Rotating before bounding: seven Pauli strings on four qubits

Each site has a spin ½ with Pauli matrices X, Y, Z, and a string is a product of these. Enclose the lowest eigenvalue E₀ of
  (a) H = −X₁Z₂ + Z₁X₃ − Z₂Z₄ + Z₁X₂X₃ + Z₁Z₂Z₃ − X₁X₂Z₄ + Z₁Y₂Z₄
  (b) H = −2X₁Z₂ − 4Z₁X₃ − 2Z₂Z₄ − Z₁X₂X₃ − 4Z₁Z₂Z₃ + X₁X₂Z₄ − 3Z₁Y₂Z₄
  (c) H = X₁Z₂ + 2Z₁X₃ − Z₂Z₄ + 2Z₁X₂X₃ + 2Z₁Z₂Z₃ − 2X₁X₂Z₄ + Z₁Y₂Z₄

Bounds, including intermediate ones, are rounded outwards (lower ones down, upper ones up). Percentages come from the rounded numbers as printed.

(a) A sum Σ aP of mutually anticommuting strings squares to Σ a², so it is at least −√(Σ a²). Splitting the terms into such groups,
  −X₁Z₂ + Z₁X₃ + Z₁Z₂Z₃ ≥ −√(1 + 1 + 1) = −√3
  Z₁X₂X₃ − X₁X₂Z₄ − Z₂Z₄ ≥ −√(1 + 1 + 1) = −√3
  Z₁Y₂Z₄ ≥ −1
and E₀ ≥ −1 − 2√3 ≥ −4.4642.

A unitary U = exp(iθG/2) keeps the spectrum but changes this bound, so G and θ can be chosen to improve it. A string P that anticommutes with G becomes U†PU = cP + i·sPG, where c = cos θ and s = sin θ. G = X₂Z₃Z₄ with c = 0.6, s = −0.8 sends
  −X₁Z₂ → −0.6X₁Z₂ − 0.8X₁Y₂Z₃Z₄, Z₁X₃ → 0.6Z₁X₃ − 0.8Z₁X₂Y₃Z₄, −Z₂Z₄ → −0.6Z₂Z₄ − 0.8Y₂Z₃, Z₁X₂X₃ → 0.6Z₁X₂X₃ − 0.8Z₁Y₃Z₄, Z₁Z₂Z₃ → 0.6Z₁Z₂Z₃ + 0.8Z₁Y₂Z₄, Z₁Y₂Z₄ → 0.6Z₁Y₂Z₄ − 0.8Z₁Z₂Z₃
and gives H′ = −0.6X₁Z₂ − 0.8X₁Y₂Z₃Z₄ + 0.6Z₁X₃ − 0.8Z₁X₂Y₃Z₄ − 0.6Z₂Z₄ − 0.8Y₂Z₃ + 0.6Z₁X₂X₃ − 0.8Z₁Y₃Z₄ − 0.2Z₁Z₂Z₃ + 1.4Z₁Y₂Z₄ − X₁X₂Z₄.

Grouping again,
  −0.6X₁Z₂ + 0.6Z₁X₃ − 0.8Y₂Z₃ − X₁X₂Z₄ − 0.8Z₁Y₃Z₄ ≥ −1.733
  0.6Z₁X₂X₃ − 0.6Z₂Z₄ + 1.4Z₁Y₂Z₄ − 0.8X₁Y₂Z₃Z₄ − 0.8Z₁X₂Y₃Z₄ ≥ −1.99
  −0.2Z₁Z₂Z₃ ≥ −0.2
so E₀ ≥ −3.923.

For an upper bound, use the original H and take these blocks side by side (unnormalized, with Z = 1 on ↑):
  (3 + 3i)|↑↑↑⟩ + (−1 − 4i)|↑↑↓⟩ + 3|↑↓↑⟩ + (−2 − i)|↑↓↓⟩ + 7|↓↑↑⟩ + (1 − 2i)|↓↑↓⟩ + (1 + i)|↓↓↑⟩ + 3|↓↓↓⟩ on sites 1, 2 and 3, with ⟨Z₂⟩ = 32/57, ⟨X₁X₂⟩ = 8/19, ⟨X₁Z₂⟩ = 31/57, ⟨Z₁Y₂⟩ = −29/57, ⟨Z₁X₃⟩ = −31/57, ⟨Z₁X₂X₃⟩ = −32/57, ⟨Z₁Z₂Z₃⟩ = −9/19
  |↑⟩ on site 4, with ⟨Z₄⟩ = 1
A term's mean is the product of its parts' means in the blocks. This gives ⟨H⟩ = −31/57 − 31/57 − 32/57 − 32/57 − 9/19 − 8/19 − 29/57 = −206/57 ≤ −3.6140.

Hence −3.923 ≤ E₀ ≤ −3.6140, a gap of 8.6% of the trial energy's depth below the spectrum's mean (at 0). Numerically (uncertified) E₀ ≈ −3.6503, so the lower bound has 88% of the slack.

(b) Grouping the terms,
  −2X₁Z₂ − 4Z₁X₃ − 4Z₁Z₂Z₃ ≥ −√(4 + 16 + 16) = −6
  −Z₁X₂X₃ − 2Z₂Z₄ − 3Z₁Y₂Z₄ ≥ −√(1 + 4 + 9) = −√14
  X₁X₂Z₄ ≥ −1
and E₀ ≥ −7 − √14 ≥ −10.7417.

G = X₂Z₃Z₄ with c = 0.6, s = −0.8 sends
  −2X₁Z₂ → −1.2X₁Z₂ − 1.6X₁Y₂Z₃Z₄, −4Z₁X₃ → −2.4Z₁X₃ + 3.2Z₁X₂Y₃Z₄, −2Z₂Z₄ → −1.2Z₂Z₄ − 1.6Y₂Z₃, −Z₁X₂X₃ → −0.6Z₁X₂X₃ + 0.8Z₁Y₃Z₄, −4Z₁Z₂Z₃ → −2.4Z₁Z₂Z₃ − 3.2Z₁Y₂Z₄, −3Z₁Y₂Z₄ → −1.8Z₁Y₂Z₄ + 2.4Z₁Z₂Z₃
and gives H′ = −1.2X₁Z₂ − 1.6X₁Y₂Z₃Z₄ − 2.4Z₁X₃ + 3.2Z₁X₂Y₃Z₄ − 1.2Z₂Z₄ − 1.6Y₂Z₃ − 0.6Z₁X₂X₃ + 0.8Z₁Y₃Z₄ − 5Z₁Y₂Z₄ + X₁X₂Z₄.

Grouping again,
  −1.2X₁Z₂ − 2.4Z₁X₃ − 1.6Y₂Z₃ + X₁X₂Z₄ + 0.8Z₁Y₃Z₄ ≥ −3.377
  −0.6Z₁X₂X₃ − 1.2Z₂Z₄ − 5Z₁Y₂Z₄ − 1.6X₁Y₂Z₃Z₄ + 3.2Z₁X₂Y₃Z₄ ≥ −6.293
so E₀ ≥ −9.67.

For an upper bound, use the original H and take these blocks side by side:
  6|↑↑↑⟩ + 3|↑↑↓⟩ + (1 + 2i)|↑↓↑⟩ + (1 + 2i)|↑↓↓⟩ + (1 − i)|↓↑↑⟩ + (1 + i)|↓↑↓⟩ + (−2 − i)|↓↓↑⟩ on sites 1, 2 and 3, with ⟨Z₂⟩ = 17/32, ⟨X₁X₂⟩ = −5/16, ⟨X₁Z₂⟩ = 13/32, ⟨Z₁Y₂⟩ = 21/32, ⟨Z₁X₃⟩ = 23/32, ⟨Z₁X₂X₃⟩ = 3/8, ⟨Z₁Z₂Z₃⟩ = 1/2
  |↑⟩ on site 4, with ⟨Z₄⟩ = 1
This gives ⟨H⟩ = −2·(13/32) − 4·(23/32) − 2·(17/32) − 3/8 − 4·(1/2) − 5/16 − 3·(21/32) = −301/32 ≤ −9.4062.

Hence −9.67 ≤ E₀ ≤ −9.4062, a gap of 2.8% of the trial energy's depth below the spectrum's mean (at 0). Numerically E₀ ≈ −9.4996, so the lower bound has 65% of the slack.

(c) Grouping the terms,
  X₁Z₂ + 2Z₁X₃ + 2Z₁Z₂Z₃ ≥ −√(1 + 4 + 4) = −3
  2Z₁X₂X₃ − 2X₁X₂Z₄ − Z₂Z₄ ≥ −√(4 + 4 + 1) = −3
  Z₁Y₂Z₄ ≥ −1
and E₀ ≥ −7.

G = X₂Z₃Z₄ with c = 0.6, s = −0.8 sends
  X₁Z₂ → 0.6X₁Z₂ + 0.8X₁Y₂Z₃Z₄, 2Z₁X₃ → 1.2Z₁X₃ − 1.6Z₁X₂Y₃Z₄, −Z₂Z₄ → −0.6Z₂Z₄ − 0.8Y₂Z₃, 2Z₁X₂X₃ → 1.2Z₁X₂X₃ − 1.6Z₁Y₃Z₄, 2Z₁Z₂Z₃ → 1.2Z₁Z₂Z₃ + 1.6Z₁Y₂Z₄, Z₁Y₂Z₄ → 0.6Z₁Y₂Z₄ − 0.8Z₁Z₂Z₃
and gives H′ = 0.6X₁Z₂ + 0.8X₁Y₂Z₃Z₄ + 1.2Z₁X₃ − 1.6Z₁X₂Y₃Z₄ − 0.6Z₂Z₄ − 0.8Y₂Z₃ + 1.2Z₁X₂X₃ − 1.6Z₁Y₃Z₄ + 0.4Z₁Z₂Z₃ + 2.2Z₁Y₂Z₄ − 2X₁X₂Z₄.
G = Z₁X₂ with c = 0.96, s = 0.28 sends
  −0.6Z₂Z₄ → −0.576Z₂Z₄ + 0.168Z₁Y₂Z₄, −0.8Y₂Z₃ → −0.768Y₂Z₃ − 0.224Z₁Z₂Z₃, 0.4Z₁Z₂Z₃ → 0.384Z₁Z₂Z₃ − 0.112Y₂Z₃, 2.2Z₁Y₂Z₄ → 2.112Z₁Y₂Z₄ + 0.616Z₂Z₄, −2X₁X₂Z₄ → −1.92X₁X₂Z₄ − 0.56Y₁Z₄
and gives H″ = 0.6X₁Z₂ + 0.8X₁Y₂Z₃Z₄ + 1.2Z₁X₃ − 1.6Z₁X₂Y₃Z₄ + 0.04Z₂Z₄ + 2.28Z₁Y₂Z₄ − 0.88Y₂Z₃ + 0.16Z₁Z₂Z₃ + 1.2Z₁X₂X₃ − 1.6Z₁Y₃Z₄ − 1.92X₁X₂Z₄ − 0.56Y₁Z₄.

Grouping again,
  0.6X₁Z₂ + 1.2Z₁X₃ − 0.88Y₂Z₃ − 1.92X₁X₂Z₄ − 1.6Z₁Y₃Z₄ ≥ −2.97
  1.2Z₁X₂X₃ − 0.56Y₁Z₄ + 2.28Z₁Y₂Z₄ + 0.8X₁Y₂Z₃Z₄ − 1.6Z₁X₂Y₃Z₄ ≥ −3.187
  0.16Z₁Z₂Z₃ ≥ −0.16
  0.04Z₂Z₄ ≥ −0.04
so E₀ ≥ −6.357.

For an upper bound, use the original H and take these blocks side by side:
  2|↑↑↑⟩ − 6|↑↑↓⟩ + 5|↑↓↑⟩ + (−1 + i)|↑↓↓⟩ + (4 + 2i)|↓↑↑⟩ + (2 + i)|↓↑↓⟩ + (1 + i)|↓↓↑⟩ + (−1 + 2i)|↓↓↓⟩ on sites 1, 2 and 3, with ⟨Z₂⟩ = 31/99, ⟨X₁X₂⟩ = 6/11, ⟨X₁Z₂⟩ = −8/33, ⟨Z₁Y₂⟩ = −26/99, ⟨Z₁X₃⟩ = −56/99, ⟨Z₁X₂X₃⟩ = −70/99, ⟨Z₁Z₂Z₃⟩ = −73/99
  |↑⟩ on site 4, with ⟨Z₄⟩ = 1
This gives ⟨H⟩ = −8/33 + 2·(−56/99) − 31/99 + 2·(−70/99) + 2·(−73/99) − 2·(6/11) − 26/99 = −587/99 ≤ −5.9292.

Hence −6.357 ≤ E₀ ≤ −5.9292, a gap of 7.2% of the trial energy's depth below the spectrum's mean (at 0). Numerically E₀ ≈ −5.9777, so the lower bound has 89% of the slack.